⁹⁴Pd in the p1/2–g9/2 shell model with a contact force

⁹⁴Pd is modelled as eight protons and ten neutrons outside an inert ⁷⁶Sr core, in the finite basis of the orbits 1p1/2 and 0g9/2 at ε = 0 and 0.9 MeV. They interact only through the contact force −C b³ δ(r₁ − r₂), for oscillator orbitals of length b, with C = 70 MeV for pairs of isospin 0 and 50 MeV for isospin 1. Bound the ground-state energy E, the lowest of 2,216 levels.

Bounds are rounded outwards (lower ones down, upper ones up). Gaps come from the printed numbers, and each set of other percentages is rounded to sum to 100%.

Diagonal elements of the interaction V, in MeV:
p1/2–p1/2, J = 0, 1: −0.90, −1.26
p1/2–g9/2, J = 4, 5: −0.89, −0.49 (T = 0) and 0, −0.29 (T = 1)
g9/2–g9/2, J = 0…9: −2.39, −1.73, −0.58, −0.75, −0.30, −0.61, −0.18, −0.67, −0.10, −1.22
Between J = 0 pairs in p1/2, g9/2, V ≈ [−0.90, −0.71; −0.71, −2.39].

Average over all determinants of protons (p1/2)² (g9/2)⁶, neutrons (p1/2)² (g9/2)⁸. Pair counts times means of the unrounded V, isospin 0 then 1, are 3·(−1.26045) + 3·(−0.90032) for p1/2–p1/2, 14·(−0.66842) + 42·(−0.15915) for p1/2–g9/2 and 26.4·(−0.91355) + 64.6·(−0.26585) for g9/2–g9/2. With Σε = 12.6, this centroid gives E ≤ −51.21.

H is the sum over 153 pairs of V + (ε₁ + ε₂)/17, whose lowest eigenvalues, with their (J, T), are at least −2.588 (0⁺, 1), −1.991 (1⁺, 0), −1.110 (9⁺, 0), −0.890 (1⁺, 0), −0.839 (4⁻, 0), −0.644 (3⁺, 0), −0.601 (0⁺, 1) and −0.563 (7⁺, 0). So E ≥ 153·(−2.588) ≥ −395.97. By Yang's bound one pair state holds at most 18·8/(2·24) = 3 pairs, so filling the multiplets gives E ≥ 9·(−2.588) + 9·(−1.991) + 57·(−1.110) + 9·(−0.890) + 27·(−0.839) + 21·(−0.644) + 9·(−0.601) + 12·(−0.563) ≥ −160.84.

Minimizing ⟨H⟩ over two-body density matrices that obey necessary conditions gives a lower bound. Coupled to good angular momentum, the matrix has 18 entries, with ⟨T²⟩ ≥ 2. D, Q and G require ⟨O†O⟩ ≥ 0 for O = aa, a†a† and a†a, and T1 and T2 require ⟨O†O + OO†⟩ ≥ 0 for a†a†a† and a†a†a, in blocks labelled by the rank, parity and isospin of O. Where a row's optimum clearly violates a block not yet imposed, one is named. The last row gives up isospin averaging, to fix exactly Z = 8 valence protons.
conditions | blocks, largest size | E ≥ | gap | violated eigenvalue | time
D | 14, 2 | −395.83 | 4816% | G(1⁺, 0): −12 | 8 ms
DQ | 28, 2 | −84.46 | 374% | G(1⁺, 0): −1.0 | 20 ms
DG | 38, 2 | −61.16 | 42% | Q(1⁺, 0): −0.26 | 30 ms
DQG | 52, 2 | −60.22 | 29% | T2(3/2⁻, 1/2): −0.11 | 40 ms
+T1 | 93, 5 | −60.22 | 29% | T2(3/2⁻, 1/2): −0.11 | 70 ms
+T2 | 140, 16 | −58.57 | 5.0% | – | 0.2 s
+sharp Z | 156, 32 | −58.34 | 1.7% | – | 0.3 s
From above, Hartree–Fock (0.1 s) gives −54.78 and diagonalization in the better parity sector (1,122 states, 0.3 s) gives −58.22. So −58.34 ≤ E ≤ −58.22 MeV, with the lower bound from the +sharp Z row, whose own certificate isn't printed. Gaps to that upper bound are shares of 7.01 MeV, the trial state's gain below the centroid.

In the trial state, the DQG certificate's squares make up its gap of 2.00 MeV (G 62%, Q 38%). Of its 24 G blocks, these matter most. Listed, from unrounded values, are the lowest eigenvalue at the DQ optimum, the MeV lost if the block is dropped, its squares' value in the trial state, and the main transitions in its leading square.
block | eigenvalue | loss | value | transitions
(1⁺, 0) | −1.04 | 1.7 | 0.02 | 91% g9/2→g9/2, 9% p1/2→p1/2
(5⁻, 0) | −0.91 | 1.1 | 0.07 | 61% g9/2→p1/2, 39% p1/2→g9/2
(3⁺, 0) | −1.04 | 0.58 | 0.03 | 100% g9/2→g9/2
(1⁺, 1) | −0.17 | 0.35 | 0.70 | 88% g9/2→g9/2, 12% p1/2→p1/2
(5⁺, 0) | −1.04 | 0.32 | 0.14 | 100% g9/2→g9/2
(0⁺, 1) | 0.53 | 0.043 | 0.22 | 71% p1/2→p1/2, 29% g9/2→g9/2
(7⁺, 0) | −1.04 | 0.029 | 0.04 | 100% g9/2→g9/2

The orbits' occupations (uncertified), and the number of pairs in the fullest J = 0 isotriplet, with I the total spin:
optimum | p1/2 | g9/2 | pairs | ⟨I²⟩
DQ | 3.20 | 14.80 | 16.49 | −517.3
DQG | 3.28 | 14.72 | 4.07 | 0.0
+T1 | 3.28 | 14.72 | 4.07 | 0.0
+T2 | 3.50 | 14.50 | 3.94 | 1.2
Hartree–Fock | 4.00 | 14.00 | 3.00 | 25.0
diagonalization | 3.48 | 14.52 | 4.08 | 0

With ⟨H⟩ ≤ −58.22 added, the last rung proves that the lowest state has, on average, 2.91 to 3.84 nucleons in p1/2 and 14.16 to 15.09 in g9/2. So p1/2 holds at least 0.16 fewer than the 4 of simple filling.